A one-dimensional mixture of four Bose gases with contact repulsion

Spinless particles fill an infinite line, with ħ = 1, total density 1 and pair potentials λc δ(x − x′). We bound the ground-state energy per particle, E, at λ = 0.02, 0.2, 1 and 2.

Species | Density | Mass | c with A | c with B | c with C | c with D
A (boson) | 0.3 | 1 | 5 | 1 | 1 | 2
B (boson) | 0.1 | 0.5 | 1 | 8 | 4 | 1
C (boson) | 0.3 | 1 | 1 | 4 | 4 | 2
D (boson) | 0.3 | 1 | 2 | 1 | 2 | 5

Bounds on E and e(γ) are rounded outwards (lower ones down, upper ones up). Gaps come from the printed numbers.

A Lieb–Liniger gas of density n, inverse mass μ and coupling g has the energy density μn³e(γ)/2, with γ = g/(μn). Here e rises from γ at weak coupling to π²/3, and is enclosed from its integral equation, at the unrounded γ. The lowest state of any symmetry is bosonic, so this is a lower bound for any set of species that share μ and g. Split H into such pieces, where the μ's of those that hold a species add to at most its 1/mass, and the g's of those that hold a pair to at most its λc. The pieces' energies add to a lower bound.

λ | Piece | n | μ | g | γ | e(γ) ≥ | Energy
0.02 | ABCD | 1 | 0.28 | 0.02 | 0.0714 | 0.063657 | 0.008912
0.02 | AD | 0.6 | 0.21 | 0.02 | 0.159 | 0.13351 | 0.003028
0.02 | BC | 0.4 | 0.49 | 0.04 | 0.204 | 0.16764 | 0.002629
0.02 | CD | 0.6 | 0.223 | 0.02 | 0.149 | 0.12639 | 0.003044
0.02 | A | 0.3 | 0.51 | 0.06 | 0.392 | 0.29781 | 0.002050
0.02 | B | 0.1 | 1.23 | 0.1 | 0.813 | 0.54402 | 0.000335
0.02 | D | 0.3 | 0.287 | 0.04 | 0.465 | 0.34403 | 0.001333
So E ≥ 0.02133. Unused coupling: BC 0.02.
0.2 | ABCD | 1 | 0.32 | 0.2 | 0.625 | 0.4402 | 0.07043
0.2 | AD | 0.6 | 0.23 | 0.2 | 1.45 | 0.8414 | 0.02090
0.2 | BC | 0.4 | 0.46 | 0.4 | 2.17 | 1.109 | 0.01632
0.2 | CD | 0.6 | 0.22 | 0.2 | 1.52 | 0.8684 | 0.02063
0.2 | A | 0.3 | 0.45 | 0.6 | 4.44 | 1.671 | 0.01015
0.2 | B | 0.1 | 1.22 | 1 | 8.20 | 2.164 | 0.00132
0.2 | D | 0.3 | 0.23 | 0.4 | 5.80 | 1.890 | 0.00587
So E ≥ 0.1456. Unused coupling: BC 0.2.
1 | ABCD | 1 | 0.49 | 1 | 2.04 | 1.064 | 0.2607
1 | AD | 0.6 | 0.29 | 1 | 5.75 | 1.883 | 0.0590
1 | BC | 0.4 | 0.29 | 2 | 17.2 | 2.649 | 0.0246
1 | CD | 0.6 | 0.212 | 1 | 7.86 | 2.132 | 0.0488
1 | A | 0.3 | 0.22 | 3 | 45.5 | 3.018 | 0.0090
1 | B | 0.1 | 1.22 | 5 | 41.0 | 2.991 | 0.0018
1 | D | 0.3 | 0.008 | 2 | 833 | 3.274 | 0.0004
So E ≥ 0.404. Unused coupling: BC 1.
2 | ABCD | 1 | 0.64 | 2 | 3.13 | 1.384 | 0.4429
2 | AD | 0.6 | 0.23 | 2 | 14.5 | 2.551 | 0.0634
2 | BC | 0.4 | 0.23 | 4 | 43.5 | 3.007 | 0.0221
2 | CD | 0.6 | 0.13 | 2 | 25.6 | 2.833 | 0.0398
2 | A | 0.3 | 0.13 | 6 | 154 | 3.205 | 0.0056
2 | B | 0.1 | 1.13 | 10 | 88.5 | 3.146 | 0.0018
So E ≥ 0.575. Unused coupling: BC 2, DD 4.

From above, a group of species shares one Lieb–Liniger wavefunction, with μ averaged over its particles and g over its pairs. Groups that overlap are independent, and add the mean field λc n n′ for each two of their species. Separate domains divide the line; n is then the density inside one, and its energy is weighted by its share.

λ | Group | Domain (share) | n | μ | g | γ | e(γ) ≤ | Energy
0.02 | A | 1 (1) | 0.3 | 1 | 0.1 | 0.333 | 0.2589 | 0.003495
0.02 | BC | 1 (1) | 0.4 | 1.25 | 0.085 | 0.170 | 0.1422 | 0.005688
0.02 | D | 1 (1) | 0.3 | 1 | 0.1 | 0.333 | 0.2589 | 0.003495
Mean field adds 0.010200, so E ≤ 0.02288.
0.2 | A | 1 (1) | 0.3 | 1 | 1 | 3.33 | 1.436 | 0.01939
0.2 | BC | 1 (1) | 0.4 | 1.25 | 0.85 | 1.70 | 0.9412 | 0.03765
0.2 | D | 1 (1) | 0.3 | 1 | 1 | 3.33 | 1.436 | 0.01939
Mean field adds 0.10200, so E ≤ 0.1785.
1 | A | 1 (0.57) | 10/19 | 1 | 5 | 9.50 | 2.275 | 0.0945
1 | C | 1 (0.57) | 10/19 | 1 | 4 | 7.60 | 2.107 | 0.0875
1 | B | 2 (0.43) | 10/43 | 2 | 8 | 17.2 | 2.648 | 0.0143
1 | D | 2 (0.43) | 30/43 | 1 | 5 | 7.17 | 2.062 | 0.1506
Mean field adds 0.2277, so E ≤ 0.575.
2 | A | 1 (0.58) | 15/29 | 1 | 10 | 19.3 | 2.708 | 0.1087
2 | C | 1 (0.58) | 15/29 | 1 | 8 | 15.5 | 2.590 | 0.1039
2 | B | 2 (0.42) | 5/21 | 2 | 16 | 33.6 | 2.933 | 0.0166
2 | D | 2 (0.42) | 5/7 | 1 | 10 | 14.0 | 2.532 | 0.1938
Mean field adds 0.4532, so E ≤ 0.877.

Method | λ = 0.02 | λ = 0.2 | λ = 1 | λ = 2
E ≥, pieces of one species (0.03 s per λ) | 0.01039 | 0.0579 | 0.107 | 0.120
E ≥, pieces of up to two species (0.1 s) | 0.02007 | 0.1312 | 0.310 | 0.386
E ≥, pieces of up to three species (0.2 s) | 0.02127 | 0.1437 | 0.384 | 0.524
E ≥, pieces of up to four species (0.2 s) | 0.02133 | 0.1456 | 0.404 | 0.575
E ≤, all independent | 0.02300 | 0.1840 | 0.738 | 1.381
E ≤, one group | 0.02369 | 0.1921 | 0.644 | 0.948
E ≤, all apart | 0.04340 | 0.3222 | 0.915 | 1.213
E ≤, best grouping | 0.02288 | 0.1785 | 0.575 | 0.877
best gap/upper bound | 6.8% | 18% | 30% | 34%